Sharing out the kinetic energy in H₆⁵⁺ as a piece of the body-centred cubic lattice

Nuclei 1–6, each of charge 1, are fixed at (0,2,2), (1,1,1), (2,0,2), (2,2,0), (2,2,2) and (3,3,3), in units of 2/√3. An electron in ℝ³, at distances r₁, …, r₆ from them, has H = −½Δ − 1/r₁ − … − 1/r₆ in atomic units. How well do fragments of fewer than 6 nuclei bound its ground energy E from below?

Bounds are rounded outwards (lower ones down, upper ones up). Gaps, and the percentages of them closed, come from the printed bounds.

The point group C₃v makes the sites within {1,3,4} equivalent. The distances are
site | to 1 | to 2 | to 3 | to 4 | to 5 | to 6
1 | 0 | 2 | 3.27 | 3.27 | 2.31 | 3.83
2 | 2 | 0 | 2 | 2 | 2 | 4
5 | 2.31 | 2 | 2.31 | 2.31 | 0 | 2
6 | 3.83 | 4 | 3.83 | 3.83 | 2 | 0

If H is an average of Hamiltonians with charges on fewer sites, E is at least the average of their ground energies, since H's ground state is a trial state for each of these fragments. If each fragment's weight is shared among its images under C₃v, it's enough to match the total charges 3 on {1,3,4}, 1 on {2}, 1 on {5} and 1 on {6}. Single atoms do best with charge 6 each and the weights 1/2, 1/6, 1/6 and 1/6, which gives E ≥ −18. For more sites, a search with linear programs picks weights, and charges in steps of 0.5. Beyond pairs it skips some sets of sites, favouring the most spread out. Pairs are certified in spheroidal coordinates, larger fragments by Birman–Schwinger.

With nearest-neighbour pairs:
−½Δ − 4/r₁ − 1/r₂ (sites 2 apart) ≥ −8.501, weight 1/4
−½Δ − 4/r₁ − 1.5/r₂ ≥ −8.752, weight 1/2
−½Δ − 4/r₅ − 4/r₆ (sites 2 apart) ≥ −10.042, weight 1/4
The charges add up: (1/4)(4) + (1/2)(4) = 3 on {1,3,4}; (1/4)(1) + (1/2)(1.5) = 1 on {2}; (1/4)(4) = 1 on {5}; (1/4)(4) = 1 on {6}. So E ≥ −(1/4)(8.501) − (1/2)(8.752) − (1/4)(10.042) ≥ −9.012.

With all pairs:
−½Δ − 3/r₁ − 3/r₃ (sites 3.27 apart) ≥ −5.425, weight 1/3
−½Δ − 3/r₁ − 3/r₅ (sites 2.31 apart) ≥ −5.853, weight 1/3
−½Δ − 3/r₂ − 3/r₆ (sites 4 apart) ≥ −5.252, weight 1/3
The charges add up: (1/3)(6) + (1/3)(3) = 3 on {1,3,4}; (1/3)(3) = 1 on {2}; (1/3)(3) = 1 on {5}; (1/3)(3) = 1 on {6}. So E ≥ −(1/3)(5.425) − (1/3)(5.853) − (1/3)(5.252) ≥ −5.510.

With triples:
−½Δ − 2/r₁ − 2/r₃ − 2/r₄ (sites 3.27, 3.27, 3.27 apart) ≥ −3.314, weight 1/2
−½Δ − 2/r₂ − 2/r₅ − 2/r₆ (sites 2, 4, 2 apart) ≥ −4.068, weight 1/2
The charges add up: (1/2)(6) = 3 on {1,3,4}; (1/2)(2) = 1 on {2}; (1/2)(2) = 1 on {5}; (1/2)(2) = 1 on {6}. So E ≥ −(1/2)(3.314) − (1/2)(4.068) ≥ −3.691.

With quadruples:
−½Δ − 1.5/r₁ − 1/r₂ − 1.5/r₃ − 1.5/r₄ (sites 2, 3.27, 3.27, 2, 2, 3.27 apart) ≥ −2.890, weight 1/16
−½Δ − 2/r₁ − 1.5/r₂ − 2/r₃ − 2/r₄ ≥ −4.351, weight 1/12
−½Δ − 1.5/r₁ − 1.5/r₂ − 1.5/r₅ − 1.5/r₆ (sites 2, 2.31, 3.83, 2, 4, 2 apart) ≥ −3.426, weight 13/24
−½Δ − 1.5/r₁ − 1.5/r₃ − 1.5/r₄ − 1/r₅ (sites 3.27, 3.27, 2.31, 3.27, 2.31, 2.31 apart) ≥ −2.744, weight 3/16
−½Δ − 1.5/r₁ − 1.5/r₃ − 1.5/r₄ − 1.5/r₆ (sites 3.27, 3.27, 3.83, 3.27, 3.83, 3.83 apart) ≥ −2.602, weight 1/8
The charges add up: (1/16)(4.5) + (1/12)(6) + (13/24)(1.5) + (3/16)(4.5) + (1/8)(4.5) = 3 on {1,3,4}; (1/16)(1) + (1/12)(1.5) + (13/24)(1.5) = 1 on {2}; (13/24)(1.5) + (3/16)(1) = 1 on {5}; (13/24)(1.5) + (1/8)(1.5) = 1 on {6}. So E ≥ −(1/16)(2.890) − (1/12)(4.351) − (13/24)(3.426) − (3/16)(2.744) − (1/8)(2.602) ≥ −3.239.

All 6 nuclei together, with 14 Sturmian shells each, give −2.9526 ≤ E ≤ −2.9492 in 2.9 s. Gaps are measured from −2.9492.
fragments | site sets tried | lower | gap/(−E) | previous gap closed | added time
atoms | 4 | −18 | 510% | – | –
nearest-neighbour pairs | 3 | −9.012 | 206% | 60% | 0.3 s
all pairs | 7 | −5.510 | 87% | 58% | 0.3 s
triples | 7 | −3.691 | 25% | 71% | 7.8 s
quadruples | 6 | −3.239 | 9.8% | 61% | 29 s

By weight, the chosen pairs are 3.19 apart, against 2.82 over all 15 pairs. Searching again without one pair and its equivalents takes −5.510 to −5.749 for {1,3}, −5.607 for {1,5} and −5.607 for {2,6}. The pair bound lets each fragment choose its own state, with these uncertified moments:
state | ⟨−½Δ⟩ | ⟨1/r⟩ at 1,3,4 | ⟨1/r⟩ at 2 | ⟨1/r⟩ at 5 | ⟨1/r⟩ at 6
{1,3}, charges 3, 3 | 4.46 | 1.65 | – | – | –
{1,5}, charges 3, 3 | 4.27 | 1.69 | – | 1.69 | –
{2,6}, charges 3, 3 | 4.49 | – | 1.62 | – | 1.62
all 6 | 0.65 | 0.519 | 0.848 | 0.854 | 0.348
On average they pay 4.41 of kinetic energy for 9.92 of attraction, where the real state pays 0.65 for 3.6.

The nuclei repel by at least 5.750, so the −5.510 from all pairs, unlike the atoms' bound, puts this geometry above −0.5, the energy of hydrogen and 5 distant bare nuclei.